Certifying the spin gap of a C₁₂H₁₂ dianion with one pentagon in the Hubbard model

The neutral parent is C₁₂H₁₂, with the SMILES [CH2]C(=C)C=C1C=CC([CH2])=C1C=C. Its 12 carbons, numbered in that order, have one π orbital each, and the 12 bonds are 1–2–3, 4–5–6–7–8–9, 10–11–12, 2–4, 5–10 and 8–10. The Hamiltonian is H = −t Σ hᵢⱼ + U Σ nᵢ↑nᵢ↓, where hᵢⱼ = Σσ (c†ᵢσ cⱼσ + h.c.) hops along a bond. Here t = 1 and U = 1.5, so energies are in units of t.

For 14 π electrons in this finite lattice model, E(S) is the lowest energy with total spin S. Which spin lies lowest, and by how much?

Bounds are rounded outwards (lower ones down, upper ones up). Gaps and ratios come from the rounded numbers.

The Hückel levels are −2.349, −1.786, −1.286, −1.111, −0.560, 0 (twice), 0.395, 1.038, 1.580, 1.900 and 2.179, so 14 free electrons close a shell below a gap of 0.395. The table has the first four of the six possible spins.

S | multiplets | free electrons | E(S) ≤ (Lanczos vector)
0 | 169,884 | −14.18 | −8.421
1 | 283,140 | −13.79 | −8.316
2 | 141,570 | −12.75 | −7.595
3 | 30,030 | −10.61 | −5.984

The trial states suggest Δ = E(1) − E(0) ≈ 0.105, but a positive lower bound on Δ needs a lower bound on E(1) above −8.421. We minimize ⟨H⟩ over moments for which ⟨A†B⟩ is a positive semidefinite matrix, and verify the dual solution in interval arithmetic. The sector enters as ⟨A†Z⟩ = 0 for Z = Σnᵢ − 14 and the total Sᶻ − S and S⁺, which annihilate a multiplet's top state. Moments are averaged over the symmetry (1↔3). Rung 0 draws A and B from 1, cᵢσ, nᵢ, nᵢ↑nᵢ↓, cᵢ↑cᵢ↓ and the spins Sᵢ, and each later rung adds a family, all together with adjoints, spin-rotated images and i ↔ j.

rung | added | moments | seconds | E(0) ≥ | E(1) ≥ | Δ ≥ | Δ ≤
0 | – | 413 and 758 | 1.2 | −11.185 | −10.790 | −2.369 | 2.869
1 | nᵢ↓cᵢ↑ on the 12 atoms | 580 and 1092 | 1.9 | −8.886 | −8.645 | −0.224 | 0.570
2 | Sᶻᵢcⱼ↑ + S⁻ᵢcⱼ↓ on the 12 bonds | 1189 and 2353 | 11 | −8.627 | −8.474 | −0.053 | 0.311
3 | nᵢcⱼ↑ on the 12 bonds | 2140 and 4284 | 54 | −8.583 | −8.436 | −0.015 | 0.267

No rung proves Δ > 0: the last leaves 0.120 between the bounds on E(1), which is 1.1 times the expected gap. The differences of each rung's two lower bounds, 0.241, 0.153 and 0.147 from rung 1 on, are only estimates. At rung 1, a rotation-invariant mixture with only ⟨S²⟩ ≥ 2 has 580 moments and gives E(1) ≥ −8.886, a loss of 0.241. Keeping Sᶻ = 1 but dropping the condition on S⁺ gives −8.645, with no loss at these digits.

Some uncertified moments at rung 3, beside the symmetry-averaged trial states', are:

moment | S = 0, optimum | S = 0, trial | S = 1, optimum | S = 1, trial
⟨Sᶻ₁⟩ | 0.000 | 0.000 | 0.253 | 0.307
⟨Sᶻ₂⟩ | 0.000 | 0.000 | −0.017 | −0.037
⟨Sᶻ₄⟩ | 0.000 | 0.000 | 0.095 | 0.078
⟨Sᶻ₅⟩ | 0.000 | 0.000 | 0.025 | 0.023
⟨Sᶻ₆⟩ | 0.000 | 0.000 | 0.055 | 0.053
⟨Sᶻ₇⟩ | 0.000 | 0.000 | 0.075 | 0.084
⟨Sᶻ₈⟩ | 0.000 | 0.000 | 0.004 | −0.003
⟨Sᶻ₉⟩ | 0.000 | 0.000 | 0.210 | 0.206
⟨h₁₂⟩ | 1.190 | 1.211 | 1.123 | 1.120
⟨h₂₄⟩ | 0.904 | 0.864 | 1.010 | 1.031
⟨h₄₅⟩ | 1.148 | 1.237 | 1.056 | 1.049
⟨h₅₆⟩ | 1.009 | 0.905 | 1.069 | 1.074
⟨h₅,₁₀⟩ | 0.960 | 0.979 | 0.949 | 0.966
⟨h₆₇⟩ | 1.388 | 1.530 | 1.282 | 1.295
⟨h₇₈⟩ | 0.987 | 0.882 | 1.044 | 1.030
⟨h₈₉⟩ | 1.263 | 1.336 | 1.190 | 1.208
electrons per orbital at −0.560 | 1.938 | 1.940 | 1.951 | 1.968
electrons per orbital at 0.000 | 1.718 | 1.909 | 1.448 | 1.474
electrons per orbital at 0.395 | 0.530 | 0.177 | 0.991 | 1.014
electrons per orbital at 1.038 | 0.075 | 0.060 | 0.125 | 0.066

For other values of U the first rungs give these lower bounds on Δ.

U | E(0) ≤ | E(1) ≤ | difference | rung 1 | rung 2
1 | −10.229 | −10.048 | 0.181 | 0.011 | 0.094
2 | −6.716 | −6.667 | 0.049 | −0.461 | −0.184
4 | −0.708 | −0.758 | −0.050 | −1.215 | −0.538
8 | 9.148 | 9.122 | −0.026 | −1.920 | −0.778
16 | 26.414 | 26.402 | −0.012 | −2.362 | −0.937